Temple's inequality for the quantum dimer model on a graph of twelve sites and 21 bonds

The bonds ⟨ij⟩ are 1–2, 1–3, 2–4, 3–4, 3–5, 3–6, 3–7, 3–8, 4–5, 4–6, 4–9, 5–10, 6–9, 7–8, 7–9, 8–9, 8–10, 8–11, 9–10, 9–12, 11–12. The states are the coverings of all sites by disjoint bonds. Each way of re-pairing two dimers has amplitude −t, and adds v to the energy of the covering that allows it. Enclose the lowest eigenvalue E₀ for
  (a) t = 3; v = −4
  (b) t = 1; v = −1
  (c) t = 2; v = −3

Bounds on energies and overlaps are rounded outwards (lower ones down, upper ones up). Percentages come from the rounded numbers as printed.

(a) No off-diagonal element is positive, so by Perron–Frobenius some ground state is nonnegative and has every symmetry. Up to the site permutation (1 12)(2 11)(3 9)(4 8)(5 10)(6 7), the amplitudes (with their weights) are ψ₁ on [1–2 3–4 5–10 6–9 7–8 11–12] (2), ψ₂ on [1–2 3–5 4–6 7–8 9–10 11–12] (1), ψ₃ on [1–2 3–5 4–6 7–9 8–10 11–12] (2), ψ₄ on [1–2 3–6 4–5 7–9 8–10 11–12] (1), ψ₅ on [1–2 3–6 4–9 5–10 7–8 11–12] (2), ψ₆ on [1–2 3–7 4–5 6–9 8–10 11–12] (1), ψ₇ on [1–2 3–7 4–6 5–10 8–11 9–12] (2). The weight w counts the configurations that share an amplitude. H is symmetric for the squared norm Σ wψ², and ⟨H⟩ = Σ wψ(Hψ)/Σ wψ². On the amplitudes, H acts as
  (Hψ)₁ = −8ψ₁ − 3ψ₅ − 3ψ₇
  (Hψ)₂ = −8ψ₂ − 6ψ₃
  (Hψ)₃ = −3ψ₂ − 12ψ₃ − 3ψ₄ − 3ψ₅
  (Hψ)₄ = −6ψ₃ − 12ψ₄ − 3ψ₆
  (Hψ)₅ = −3ψ₁ − 3ψ₃ − 8ψ₅
  (Hψ)₆ = −3ψ₄ − 4ψ₆
  (Hψ)₇ = −3ψ₁ − 4ψ₇

Delete row and column 3. What is left maps (2, 1, 3, 2, 1, 1) to (−25, −8, −39, −22, −13, −10), so none of its levels is below the smallest entry-by-entry ratio of the second vector to the first (Barta). By interlacing, the second level of these equations is at least β = −13. Then ⟨(H − E₀)(H − β)⟩ ≥ 0 gives E₀ ≥ ⟨H⟩ − σ²/(β − ⟨H⟩), for a state of variance σ² with ⟨H⟩ < β (Temple), while E₀ ≤ ⟨H⟩.

ψ = (0, 2, 4, 4, 1, 1, 0) has Hψ = (−3, −40, −69, −75, −20, −16, 0), and
  ⟨ψ|ψ⟩ = 4 + 32 + 16 + 2 + 1 = 55
  ⟨ψ|Hψ⟩ = −80 − 552 − 300 − 40 − 16 = −988
  ⟨Hψ|Hψ⟩ = 18 + 1600 + 9522 + 5625 + 800 + 256 = 17821
So ⟨H⟩ = −988/55 ≤ −17.9636 and σ² = 17821/55 − (988/55)² ≈ 1.3260. In terms of the three sums, Temple's bound is (β⟨ψ|Hψ⟩ − ⟨Hψ|Hψ⟩)/(β⟨ψ|ψ⟩ − ⟨ψ|Hψ⟩), so E₀ ≥ [−13·(−988) − 17821]/[−13·55 + 988] = −237/13 ≥ −18.2308.

ψ = (1, 7, 12, 13, 4, 3, 0) has Hψ = (−20, −128, −216, −237, −71, −51, −3), and
  ⟨ψ|ψ⟩ = 2 + 49 + 288 + 169 + 32 + 9 = 549
  ⟨ψ|Hψ⟩ = −40 − 896 − 5184 − 3081 − 568 − 153 = −9922
  ⟨Hψ|Hψ⟩ = 800 + 16384 + 93312 + 56169 + 10082 + 2601 + 18 = 179366
So ⟨H⟩ = −9922/549 ≤ −18.0728 and σ² = 179366/549 − (9922/549)² ≈ 0.0858. Then E₀ ≥ [−13·(−9922) − 179366]/[−13·549 + 9922] ≥ −18.0898. This state's squared overlap with the ground state is at least (β − ⟨H⟩)/(β − E₀) (Eckart), and so by the lower bound at least 0.996.

Hence −18.0898 ≤ E₀ ≤ −18.0728, a gap of 0.28% of the trial energy's depth below the best unsymmetrized configuration (at −12). Numerically (uncertified) E₀ ≈ −18.0801, so the lower bound has 57% of the slack.

(b) Now
  (Hψ)₁ = −2ψ₁ − ψ₅ − ψ₇
  (Hψ)₂ = −2ψ₂ − 2ψ₃
  (Hψ)₃ = −ψ₂ − 3ψ₃ − ψ₄ − ψ₅
  (Hψ)₄ = −2ψ₃ − 3ψ₄ − ψ₆
  (Hψ)₅ = −ψ₁ − ψ₃ − 2ψ₅
  (Hψ)₆ = −ψ₄ − ψ₆
  (Hψ)₇ = −ψ₁ − ψ₇

Delete row and column 3. What is left maps (2, 1, 2, 2, 1, 1) to (−7, −2, −7, −6, −3, −3), so β = −7/2.

ψ = (0, 2, 3, 3, 1, 1, 0) has Hψ = (−1, −10, −15, −16, −5, −4, 0), and
  ⟨ψ|ψ⟩ = 4 + 18 + 9 + 2 + 1 = 34
  ⟨ψ|Hψ⟩ = −20 − 90 − 48 − 10 − 4 = −172
  ⟨Hψ|Hψ⟩ = 2 + 100 + 450 + 256 + 50 + 16 = 874
So ⟨H⟩ = −172/34 = −86/17 ≤ −5.0588 and σ² = 874/34 − (172/34)² ≈ 0.1142. Then E₀ ≥ [−(7/2)·(−172) − 874]/[−(7/2)·34 + 172] = −272/53 ≥ −5.1321.

ψ = (1, 7, 11, 12, 4, 3, 0) has Hψ = (−6, −36, −56, −61, −20, −15, −1), and
  ⟨ψ|ψ⟩ = 2 + 49 + 242 + 144 + 32 + 9 = 478
  ⟨ψ|Hψ⟩ = −12 − 252 − 1232 − 732 − 160 − 45 = −2433
  ⟨Hψ|Hψ⟩ = 72 + 1296 + 6272 + 3721 + 800 + 225 + 2 = 12388
So ⟨H⟩ = −2433/478 ≤ −5.0899 and σ² = 12388/478 − (2433/478)² ≈ 0.0086. Then E₀ ≥ [−(7/2)·(−2433) − 12388]/[−(7/2)·478 + 2433] = −1549/304 ≥ −5.0954. This state's squared overlap with the ground state is at least 0.996.

Hence −5.0954 ≤ E₀ ≤ −5.0899, a gap of 0.26% of the trial energy's depth below the best unsymmetrized configuration (at −3). Numerically E₀ ≈ −5.09309, so the upper bound has 58% of the slack.

(c) Now
  (Hψ)₁ = −6ψ₁ − 2ψ₅ − 2ψ₇
  (Hψ)₂ = −6ψ₂ − 4ψ₃
  (Hψ)₃ = −2ψ₂ − 9ψ₃ − 2ψ₄ − 2ψ₅
  (Hψ)₄ = −4ψ₃ − 9ψ₄ − 2ψ₆
  (Hψ)₅ = −2ψ₁ − 2ψ₃ − 6ψ₅
  (Hψ)₆ = −2ψ₄ − 3ψ₆
  (Hψ)₇ = −2ψ₁ − 3ψ₇

Delete row and column 3. What is left maps (2, 1, 3, 2, 1, 1) to (−18, −6, −29, −16, −9, −7), so β = −29/3.

ψ = (0, 2, 4, 4, 1, 1, 0) has Hψ = (−2, −28, −50, −54, −14, −11, 0), and
  ⟨ψ|ψ⟩ = 4 + 32 + 16 + 2 + 1 = 55
  ⟨ψ|Hψ⟩ = −56 − 400 − 216 − 28 − 11 = −711
  ⟨Hψ|Hψ⟩ = 8 + 784 + 5000 + 2916 + 392 + 121 = 9221
So ⟨H⟩ = −711/55 ≤ −12.9272 and σ² = 9221/55 − (711/55)² ≈ 0.5402. Then E₀ ≥ [−(29/3)·(−711) − 9221]/[−(29/3)·55 + 711] = −3522/269 ≥ −13.0930.

ψ = (1, 5, 9, 10, 3, 2, 0) has Hψ = (−12, −66, −117, −130, −38, −26, −2), and
  ⟨ψ|ψ⟩ = 2 + 25 + 162 + 100 + 18 + 4 = 311
  ⟨ψ|Hψ⟩ = −24 − 330 − 2106 − 1300 − 228 − 52 = −4040
  ⟨Hψ|Hψ⟩ = 288 + 4356 + 27378 + 16900 + 2888 + 676 + 8 = 52494
So ⟨H⟩ = −4040/311 ≤ −12.9903 and σ² = 52494/311 − (4040/311)² ≈ 0.0417. Then E₀ ≥ [−(29/3)·(−4040) − 52494]/[−(29/3)·311 + 4040] ≥ −13.0030. This state's squared overlap with the ground state is at least 0.996.

Hence −13.0030 ≤ E₀ ≤ −12.9903, a gap of 0.32% of the trial energy's depth below the best unsymmetrized configuration (at −9). Numerically E₀ ≈ −12.9951, so the lower bound has 62% of the slack.